Anticommutation bounds for Ising bonds with mixed axes in a field on a 10-site fragment of the face-centred cubic lattice

With Pauli matrices X, Y, Z on 10 sites, H is the sum of
−XᵢXⱼ on i–j = 1–2, 1–5, 2–3, 2–6, 2–7, 3–4, 3–6, 3–7, 4–8, 5–9, 6–7, 6–9, 7–10, 8–10
−ZᵢZⱼ on i–j = 2–5, 3–8, 5–6, 7–8
−2Zᵢ on every site
Bound its lowest eigenvalue E₀.

Bounds, including those on the stars' eigenvalues, are rounded outwards (lower ones down, upper ones up). Percentages come from the printed bounds.

The 28 terms alone give E₀ ≥ −18×1 − 10×2 = −38. If strings P anticommute in pairs, (Σ cP)² = Σ c². Split H into such groups, and add up their minima:
  −X₁X₂ − Z₂Z₅ ≥ −√2
  −X₁X₅ − 2Z₁ ≥ −√5
  −X₂X₃ − Z₃Z₈ ≥ −√2
  −X₂X₆ − Z₅Z₆ ≥ −√2
  −X₂X₇ − 2Z₂ ≥ −√5
  −X₃X₄ − 2Z₄ ≥ −√5
  −X₃X₆ − 2Z₆ ≥ −√5
  −X₃X₇ − 2Z₃ ≥ −√5
  −X₄X₈ − 2Z₈ ≥ −√5
  −X₅X₉ − 2Z₅ ≥ −√5
  −X₆X₇ − Z₇Z₈ ≥ −√2
  −X₆X₉ − 2Z₉ ≥ −√5
  −X₇X₁₀ − 2Z₇ ≥ −√5
  −X₈X₁₀ − 2Z₁₀ ≥ −√5
So E₀ ≥ −4×√2 − 10×√5 ≥ −28.018.

Or split H into stars, each with the field on a site and half of each of its bonds. Their lowest eigenvalues are at least −2.237 for {1,4,9,10}, −3.202 for {2,3,6,7} and −3.163 for {5,8}, so E₀ ≥ −28.082.

From above, take a stabilizer state with Z₁ = Z₂ = Z₃ = Z₄ = Z₅ = Z₆ = Z₇ = Z₈ = Z₉ = Z₁₀ = +1. Then Z₂Z₅ = Z₂·Z₅ = +1, Z₃Z₈ = Z₃·Z₈ = +1, Z₅Z₆ = Z₅·Z₆ = +1 and Z₇Z₈ = Z₇·Z₈ = +1. The other 14 terms average 0, as each anticommutes with one of these (X₁X₂ with Z₁, X₁X₅ with Z₁, X₂X₃ with Z₂, X₂X₆ with Z₂, X₂X₇ with Z₂, X₃X₄ with Z₃, X₃X₆ with Z₃, X₃X₇ with Z₃, …). So E₀ ≤ −10×2 − 4×1 = −24.

Diagonalization certifies −25.54316 ≤ E₀ ≤ −25.54315. Relative to that upper bound, the groups are 9.7% off, the stars 9.9% and the stabilizer state 6.0%. A moment bound minimizes ⟨H⟩ requiring only ⟨O†O⟩ ≥ 0, for O in the span of 1 and:
  the 30 single Paulis (39 moments after symmetry): E₀ ≥ −26.608, 4.2% off
  the 28 terms, knowing only which anticommute (Lovász): E₀ ≥ −27.785, 8.8% off
  the terms, with their true products (68 moments): E₀ ≥ −26.687, 4.5% off
  + all strings on a site or bond (459 moments, 0.6 s): E₀ ≥ −25.5462, 0.012% off
  + products of touching terms (580 moments, 1 s): E₀ ≥ −25.5446, 0.0057% off
  + products of any two terms (1699 moments, 34 s): E₀ ≥ −25.5432, <0.001% off

Uncertified means of each type of term:
term | Lovász | last relaxation | a ground state
XX | 0.504 | 0.260 | 0.260
ZZ | 0.864 | 0.854 | 0.854
Z | 0.864 | 0.924 | 0.924